The one-dimensional exponential model of O⁶⁺

Two electrons on a continuous line repel by w(r) = exp(−r/3), in atomic units. A nucleus of charge 8 attracts each with v(x) = −8 exp(−|x|/3). E is the lowest triplet, and E′ the second triplet.

Bounds, including those on v, orbital energies and Onsager's cost, are rounded outwards (lower ones down, upper ones up). Gaps and the percentage recovered come from the printed numbers.

Cutting the line at ±6 with Neumann conditions can only lower E, and v ≥ −1.083 outside. With one or two electrons out there, their repulsion dropped and the rest bounded as below, the energy is at least −6.553 − 1.083 = −7.636 or −2 × 1.083 = −2.166. So a lower bound for |x| < 6 holds on the whole line, up to −7.636.

At the nucleus, v(0) = −8. Inside the cuts, orbitals 1 to 4 have energies of at least −6.553, −4.851, −3.854, −3.029. Dropping w gives E ≥ −6.553 − 4.851 = −11.404.

Onsager: w is positive definite, so the two electrons with countercharge 1.6 at 0 have energy ≥ 0, self-terms included. In place of their repulsion, v becomes −6.4 exp(−|x|/3), at a cost of ½(2 + 1.6²)w(0) ≤ 2.280. The new levels inside the cuts give E ≥ −5.160 − 3.713 − 2.280 = −11.153, recovering 39% of w's effect (about 0.650).

A preliminary trial state gives E ≤ −10.75. Bazley's inequality w ≥ P[P(w + c)⁻¹P]⁻¹P − c holds for any projection P and shift c > 0. If P keeps the orbital products with energy under the cutoff −10.75 + c, all others stay at or above −10.75, and a finite matrix gives the bound. For the orbitals (1,2) alone, ⟨w⟩ ≈ 0.718 − 0.064 ≈ 0.654 would become 1/1.066 − 0.3 ≈ 0.638 at c = 0.3. The cutoff −10.45 keeps one triplet and gives −10.765. The final trial state's main configurations in the first eight orbitals have these uncertified weights.
orbitals | energy | in that matrix's lowest state | in the final trial state
(1,2) | −6.553 − 4.851 = −11.404 | 1.0000 | 0.9974
(1,4) | −6.553 − 3.029 = −9.582 | left out | 0.0014
(2,3) | −4.851 − 3.854 = −8.705 | left out | 0.0011
all others | – | under 0.0005 | 0.0001

Rayleigh–Ritz with walls at ±6 gives upper bounds, and gaps are relative to w's effect, 0.650.
c | cutoff | Neumann states | lower | upper | gap | time
0.3 | −10.45 | 1 | −10.765 | −10.748 | 2.6% | 30 ms
2 | −8.75 | 4 | −10.7546 | −10.7504 | 0.65% | 30 ms
5 | −5.75 | 18 | −10.75402 | −10.75382 | 0.031% | 30 ms
10 | −0.75 | 71 | −10.753972 | −10.753951 | 0.0032% | 40 ms
Neumann cuts at ±1 give −11.315 inside but only −12.621 outside, and walls there give −7.125. Neumann cuts at ±3 give −10.764 inside and −9.497 outside, and walls there give −10.745. Altogether −10.753972 ≤ E ≤ −10.753951.

The same method encloses the other state.
state | bound without w (inside the cuts) | main orbitals and weight | lower | upper | minus E
second triplet | −10.407 | (1,3), 99% | −9.812872 | −9.812857 | [0.941079, 0.941115]

Heavier nuclei give:
nuclear charge | E | E′ − E
9 | [−12.34449, −12.34448] | [1.04085, 1.04087]
10 | [−13.95039, −13.95038] | [1.13726, 1.13728]
12 | [−17.20032, −17.20031] | [1.32169, 1.32172]